Particular solutions in a convex quadrilateral

The vertices are A(0, 0), B(1, 0), C(3, 2) and D(0, 1), anticlockwise. Enclose the lowest eigenvalues of the continuum −∇² with hard walls.

Bounds are rounded outwards (lower ones down, upper ones up), and the relative error ε is rounded up.

In polar coordinates about a corner, with θ = 0 on the next side and continuous across the polygon, write [ν] = J_ν(3.25r) sin νθ. If ν is a multiple of 180°/angle, this vanishes on both adjacent sides. The sum u of the terms below solves −∇²u = 3.25²u exactly, and is fitted to be small on the walls. Every fit starts from an accurate finite-element estimate of the level.

corner | angle | terms | r, θ at (0.8, 0.6) | value there
A | 90° | −2.99[2] + 1.48[4] − 4.49[6] − 2.43[8] | 1.000, 36.9° | −1.195
B | 135° | 1.36[4/3] − 1.48[8/3] − 4.11[4] − 1.96[16/3] + 1.86[20/3] | 0.6325, 63.4° | 0.820
C | 26.57° | 0.02[6.776] | 2.608, 14.0° | 0.007
D | 108.43° | 2.41[1.660] − 1.53[3.320] − 1.11[4.980] − 1.45[6.640] | 0.8944, 63.4° | 1.368

side | u at its midpoint, corner by corner | proved bound on its size along the side
AB | 0.0012 + 0.0047 = 0.0059 | 0.020
BC | 0.415 − 0.422 = −0.007 | 0.031
CD | 2.416 − 2.403 = 0.013 | 0.038
DA | 0.0105 − 0.0003 = 0.0102 | 0.017

On the disc of radius 0.55 about (0.8, 0.6), the angular mean of u is 1.000 J₀(3.25r), whose square integrates to 1.000²π×0.55²(J₀² + J₁²), with J₀ = 0.347 and J₁ = 0.581 at the rim. So ‖u‖ ≥ 0.659. Then ε = (wall maximum)√area/‖u‖ ≤ 0.038√2.5/0.659 ≤ 0.092, and Moler–Payne puts a level between 3.25²/(1 ± ε), in [9.6, 11.7]. It is λ₁, since finite elements prove λ₂ ≥ 18.9. Longer sums, with the wavenumber refitted, give:

terms | relative error ε | lower | upper | time
16 | 0.027 | 10.48 | 11.07 | 0.1 s
24 | 0.00027 | 10.7889 | 10.7949 | 0.2 s
32 | 6.6×10⁻⁶ | 10.79185 | 10.79200 | 0.2 s
40 | 5.9×10⁻⁷ | 10.791915 | 10.791929 | 0.2 s

With one corner left out and all 32 terms placed at the others, ε is 0.024 without B (ν = 4/3), 0.0063 without A (ν = 2), 0.0059 without D (ν = 1.660) and 3.0×10⁻⁶ without C (ν = 6.776).

Higher levels are enclosed in the same way, and numbered by finite-element bounds on their neighbours.

level | the one before ≤ | the next ≥ | ε, 40 terms | enclosure
2 | 10.8 | 28.2 | 4.9×10⁻⁷ | 19.137590 to 19.137609
3 | 19.2 | 33.1 | 9.1×10⁻⁶ | 28.70578 to 28.70631
4 | 28.8 | 39.1 | 1.5×10⁻⁵ | 33.6676 to 33.6688